Barta and Temple with polynomials for a quadratic-plus-quartic potential in a box

(a) A particle in the interval |x| < 1, with ψ = 0 on the boundary, has H = −d²/dx² + V with V = 8x⁴ − 8x² (ħ²/2m = 1). E₀ is its lowest energy. Enclose E₀.
(b) As in (a), with V = 8x⁴ − 20x².

Bounds are rounded outwards (lower ones down, upper ones up), the second level without V is rounded down, and energy variances are rounded up. Gaps and percentages come from the rounded numbers as printed.

(a) The ground state has no node, so work among even states. By symmetry all formulas are written for x > 0.

If ψ > 0 inside, Barta's inequality gives E₀ ≥ inf U, where U = Hψ/ψ.

For ψ = (1 − x²)(1 + x²/3) = 1 − 2x²/3 − x⁴/3, Hψ = 4/3 − 4x² + 40x⁴/3 − 8x⁶/3 − 8x⁸/3, and
  (1 − x)(1 + x)(3 + x²)(U − 9/8) = 5/8 − 39x²/4 + 329x⁴/8 − 8x⁶ − 8x⁸ = (x² − 1/8)²[(1 − x²)(18 + 8x²) + 83/4] + 5/256 + 3x²/32 ≥ 0
so E₀ ≥ 9/8 = 1.125.

For ψ = (1 − x²)(1 + x²/4 − x⁴/4) = 1 − 3x²/4 − x⁴/2 + x⁶/4, Hψ = 3/2 − 2x² + 13x⁴/2 − 2x⁶ − 6x⁸ + 2x¹⁰, and
  (4 + x² − x⁴)(U − 22/15) = 2/15 − 52x²/15 + 382x⁴/15 + 16x⁶ − 8x⁸ = (338/15)(x² − 1/13)² + x⁶(16 − 8x²) + 44x⁴/15 ≥ 0
so E₀ ≥ 22/15 > 1.4666.

Without V the second level of this sector is 9π²/4 > 22. As
  V + 2 = 2 − 8x² + 8x⁴ = 8(x² − 1/2)² ≥ 0
H's second level is E₁ ≥ 22 − 2 = 20 = ρ. If E₁ ≥ ρ, then (H − E₀)(H − ρ) ≥ 0, so a state of mean energy η < ρ and variance σ² gives Temple's bounds η − σ²/(ρ − η) ≤ E₀ ≤ η.

For ψ = 1 − 5x²/4 + x⁴/4, (H − 2)ψ = 1/2 − 17x²/2 + 35x⁴/2 − 12x⁶ + 2x⁸. Averaging over the normalized measure, ⟨xⁿ⟩ = 1/(n + 1). Then
  ‖ψ‖² = ⟨1 − 5x²/2 + 33x⁴/16 − 5x⁶/8 + x⁸/16⟩ = 1 − 5/6 + 33/80 − 5/56 + 1/144 = 313/630
  (ψ, (H − 2)ψ) = ⟨1/2 − 73x²/8 + 113x⁴/4 − 36x⁶ + 171x⁸/8 − 11x¹⁰/2 + x¹²/2⟩ = 1/2 − 73/24 + 113/20 − 36/7 + 19/8 − 1/2 + 1/26 = −661/5460
  ‖(H − 2)ψ‖² = ⟨1/4 − 17x²/2 + 359x⁴/4 − 619x⁶/2 + 2049x⁸/4 − 454x¹⁰ + 214x¹² − 48x¹⁴ + 4x¹⁶⟩ = 1/4 − 17/6 + 359/20 − 619/14 + 683/12 − 454/11 + 214/13 − 16/5 + 4/17 = 59863/204204
so η = 2 + (−661/5460)/(313/630) = 14293/8138 and σ² = (59863/204204)/(313/630) − (1983/8138)² < 0.531. Thus E₀ ≥ 14293/8138 − 0.531/(20 − 14293/8138) > 1.7272.

So 1.7272 ≤ E₀ ≤ 1.7564, a gap of 1.2% of the kinetic energy (2.49). Numerically (uncertified) E₀ ≈ 1.72966. On the same scale the lower bounds 1.1250, 1.4666 and 1.7272 miss it by 24%, 11% and 0.099%, and the upper by 1.1%.

(b) For ψ = (1 − x²)(1 + x²) = 1 − x⁴, Hψ = −8x² + 8x⁴ + 20x⁶ − 8x⁸, and
  (1 − x)(1 + x)(1 + x²)(U + 11/8) = 11/8 − 8x² + 53x⁴/8 + 20x⁶ − 8x⁸ = (x² − 1/4)²[x²(16 − 8x²) + 70/9] + (529/72)(x² − 8/23)² ≥ 0
so E₀ ≥ −11/8 > −1.38.

For ψ = (1 − x²)(1 + 57x²/50 − 18x⁴/25) = 1 + 7x²/50 − 93x⁴/50 + 18x⁶/25, Hψ = −7/25 + 58x²/25 − 82x⁴/5 + 958x⁶/25 − 732x⁸/25 + 144x¹⁰/25, and
  (1 − x)(1 + x)(50 + 57x² − 36x⁴)(U + 3/10) = 1 + 1181x²/10 − 8479x⁴/10 + 9634x⁶/5 − 1464x⁸ + 288x¹⁰ = x²(x² − 7/20)²[(1 − x²)(4872/5 − 288x²) + 836/25] + (1529/125)(x² − 1/4)² + 471/2000 + 1889x²/2500 ≥ 0
so E₀ ≥ −3/10 = −0.3.

As
  V + 12 = 12 − 20x² + 8x⁴ = (1 − x²)(12 − 8x²) ≥ 0
H's second level is E₁ ≥ 22 − 12 = 10 = ρ.

For ψ = 1 − x², Hψ = 2 − 20x² + 28x⁴ − 8x⁶. Averaging over the normalized measure, ⟨xⁿ⟩ = 1/(n + 1). Then
  ‖ψ‖² = ⟨1 − 2x² + x⁴⟩ = 1 − 2/3 + 1/5 = 8/15
  (ψ, Hψ) = ⟨2 − 22x² + 48x⁴ − 36x⁶ + 8x⁸⟩ = 2 − 22/3 + 48/5 − 36/7 + 8/9 = 4/315
  ‖Hψ‖² = ⟨4 − 80x² + 512x⁴ − 1152x⁶ + 1104x⁸ − 448x¹⁰ + 64x¹²⟩ = 4 − 80/3 + 512/5 − 1152/7 + 368/3 − 448/11 + 64/13 = 10132/5005
so η = (4/315)/(8/15) = 1/42 and σ² = (10132/5005)/(8/15) − (1/42)² < 3.8. Thus E₀ ≥ 1/42 − 3.8/(10 − 1/42) > −0.36.

So −0.30 ≤ E₀ ≤ 0.03, a gap of 11% of the kinetic energy (2.87). Numerically (uncertified) E₀ ≈ −0.170. On the same scale the lower bounds −1.38, −0.30 and −0.36 miss it by 42%, 4.5% and 6.6%, and the upper by 7.0%.